Ising model on the star lattice, with J₁, J₂, J₄, W and h

The infinite star lattice has sites (0,−5), (−5,0), (5,0), (3,1), (1,3), (0,5), repeated with periods (4,4) and (−4,8), with metric R² = x² + xy + y². Each site has a spin σ = ±1, and H = Σ J σᵢσⱼ + Σ W σᵢσⱼσₖ − Σ h σᵢ, counting each pair once, with couplings labelled by symmetry class. W acts on every image of the equilateral triangle (4,−1), (5,0), (3,1) (1/3 per site).

class | R² | example | pairs per site
1 | 3 | (5,0) to (3,1) | 1
2 | 4 | (3,1) to (1,3) | 1/2
4 | 25 | (5,0) to (0,5) | 1

Bound the ground-state energy per site, E₀, for (J₁, J₂, J₄, W, h) = (4, 2, 1, −2, 5), (4, 1, −2, 2, 10) and (6, 6, −5, 1, 2).

With spatial averages M = ⟨σ⟩, C = ⟨σᵢσⱼ⟩ and T = ⟨σᵢσⱼσₖ⟩, the energy per site is E = J₁C₁ + (1/2)J₂C₂ + J₄C₄ + (1/3)WT − hM. An inequality that holds in every state of a small cluster can be averaged over all the cluster's symmetry images. That makes it a linear constraint on these moments in any configuration, periodic or not. Below, a, b, c, … are the values on a cluster's sites, in order, and brackets give the classes of their pairs. Each step adds a constraint that the last optimum violates, and minimizes E again. The steps were picked from a wider search, with the final certificate known.

For (4, 2, 1, −2, 5), E = −5M + 4C₁ + C₂ + C₄ − (2/3)T. Term by term, E ≥ −35/3 at the moments (M, C₁, C₂, C₄, T) = (1, −1, −1, −1, 1).
On the pair a (5,0), b (3,1) [in class 1], L₁ = ⟨(1−a)(1−b)⟩ = 1 − 2M + C₁ ≥ 0. It was −2 at the last optimum; now linear programming gives E ≥ −20/3 at (0, −1, −1, −1, 1).
On the equilateral triangle a (4,−1), b (5,0), c (3,1) [all pairs in class 1], ⟨(a+b+c)²⟩ = 3 + 6C₁ ≥ 1, as the sum is odd, so L₂ = 1 + 3C₁ ≥ 0. It was −2; now E ≥ −17/3 at (1/3, −1/3, −1, −1, 1).
On (5,0), (0,5) [in class 4], L₃ = ⟨(1−a)(1−b)⟩ = 1 − 2M + C₄ ≥ 0. It was −2/3; now E ≥ −5 at (1/3, −1/3, −1, −1/3, 1).
On (3,1), (1,3) [in class 2], L₄ = ⟨(1−a)(1−b)⟩ = 1 − 2M + C₂ ≥ 0. It was −2/3; now E ≥ −13/3 at (1/3, −1/3, −1/3, −1/3, 1).
On (4,−1), (5,0), (3,1) [all pairs in class 1; abc in T], L₅ = ⟨(1−a)(1−b)(1−c)⟩ = 1 − 3M + 3C₁ − T ≥ 0. It was −2; now E ≥ −10/3 at (0, −1/3, −1, −1, 0).
The certificate is E + 10/3 = (2/3)L₂ + L₃ + (1/2)L₄ + (2/3)L₅ + (1/2)(1 + C₂), in which no term is negative. From above, a search of periodic cells suggests σ = −1 only at (3,−4), (−1,−3), (4,−1), (5,0), (−4,1), (1,3), (−3,4), (7,5), (0,7), with periods (12,0), (0,12) (18-site cell). Per cell 12 of 18, 9 of 9 and 18 of 18 pairs are antiparallel, which matches the optimum, so E₀ = −10/3.
Relative to the ordering energy (a uniformly random configuration’s energy minus this one’s), 10/3, the gap went 250%, 100%, 70%, 50%, 30%, 0, and dropping one constraint reopens it to 20% (L₂), 10% (L₃), 10% (L₄) or 30% (L₅). For general couplings the multipliers are (J₁ + W)/3 on L₂, J₄ on L₃, (W + h − 2J₄)/2 on L₄, −W/3 on L₅ and (J₂ + 2J₄ − W − h)/2 on (1 + C₂). Varying h alone, the proof holds for 4 ≤ h ≤ 6. Above 6 the structure is beaten by σ = −1 only where 3x + y ≡ 1, 7 mod 8 (12-site cell), with moments (1/3, −1/3, −1/3, −1/3, −1).

For (4, 1, −2, 2, 10), E = −10M + 4C₁ + (1/2)C₂ − 2C₄ + (2/3)T. With L₁ to L₅, E ≥ −49/6 at (1, 1, 1, 1, −1).
On (4,−1), (5,0), (3,1), add these lines, whose means follow the arrows:
  −(a + b + c) → −3M
  −(ab + ac + bc) → −3C₁
  3abc → 3T
Over 2³ states the least sum is −3, so L₆ = 1 − M − C₁ + T ≥ 0. It was −2; now E ≥ −15/2 at (1/3, −1/3, −1/3, 1, −1).
On a (4,−1), b (5,0), c (3,1), d (1,3), e (0,5), add:
  −(a + b + c) − 2d → −5M
  4de + ab + ac + bc → 7C₁
  2cd → 2C₂
  −4be → −4C₄
  2ad − 2bd → 0, in a further class 3, with R² = 13
  abc → T
Over 2⁵ states the least sum is −7, so L₇ = 7 − 5M + 7C₁ + 2C₂ − 4C₄ + T ≥ 0. It was −8/3; now E ≥ −22/3 at (1/2, 0, 0, 1, −1/2).
The certificate is E + 22/3 = (25/6)L₁ + (3/8)L₄ + (29/48)L₆ + (1/16)L₇ + (7/4)(1 − C₄). Take σ = −1 only at (−1,−3), (4,−3), (7,0), (−4,3), (1,3), (1,8), with periods (8,8), (−8,16) (24-site cell). Per cell 12 of 24, 6 of 12 and 0 of 24 pairs are antiparallel, which matches the optimum, so E₀ = −22/3.
Relative to the ordering energy, 22/3, the gap went 11%, 2.3%, 0, and dropping one constraint reopens it to 6.8% (L₄), 11% (L₆) or 2.3% (L₇). Dropping just L₁ costs nothing. As M = 1/2 − (1/2)L₁ − (1/8)L₄ − (1/16)L₆ + (1/16)L₇ − (1/4)(1 − C₄), any configuration within ε of E₀ has 1/2 − (1/3)ε ≤ M ≤ 1/2 + ε.

For (6, 6, −5, 1, 2), E = −2M + 6C₁ + 3C₂ − 5C₄ + (1/3)T. With L₁ to L₇, E ≥ −19/2 at (−1/6, −1/3, −1, 1, 1/2).
On a (5,0), b (0,5), c (1,3), d (3,1) [bc, da in class 1; cd in 2; ab in 4], one of a = b, b ≠ c, c ≠ d, d ≠ a must fail. Their failure rates obey (1 − C₄)/2 + 2(1 + C₁)/2 + (1 + C₂)/2 ≥ 1, or L₈ = 2 + 2C₁ + C₂ − C₄ ≥ 0. It was −2/3; now E ≥ −25/3 at (0, 0, −1, 1, −1).
On a (1,−4), b (−4,1), c (3,1), d (−4,3), e (1,3), add:
  2bd + ce → 3C₂
  −ab − 2de → −3C₄
  ac − be → 0, in a further class 7, with R² = 39
Over 2⁵ states the least sum is −4, so L₉ = 4 + 3C₂ − 3C₄ ≥ 0. It was −2; now E ≥ −8 at (0, −1/3, −1/3, 1, 0).
The certificate is E + 8 = (13/12)L₂ + (1/24)L₅ + (3/8)L₇ + (3/4)L₉ + (5/4)(1 − C₄). Take σ = −1 only where x + y ≡ 0, 3, 5 mod 8 (12-site cell). Per cell 8 of 12, 4 of 6 and 0 of 12 pairs are antiparallel, which matches the optimum, so E₀ = −8.
Relative to the ordering energy, 8, the gap went 19%, 4.2%, 0, and dropping one constraint reopens it to 0.83% (L₅), 13% (L₇) or 4.2% (L₉). Dropping just L₂ costs nothing. For general couplings the multipliers are (4J₁ − W − 5h)/12 on L₂, (3h − 5W)/24 on L₅, (W + h)/8 on L₇, (2J₂ − W − h)/12 on L₉ and (−2J₂ − 4J₄ − W − h)/4 on (1 − C₄). Varying W alone, the proof holds for −2 ≤ W ≤ 6/5.

The searches whose results were kept took 0.5 s.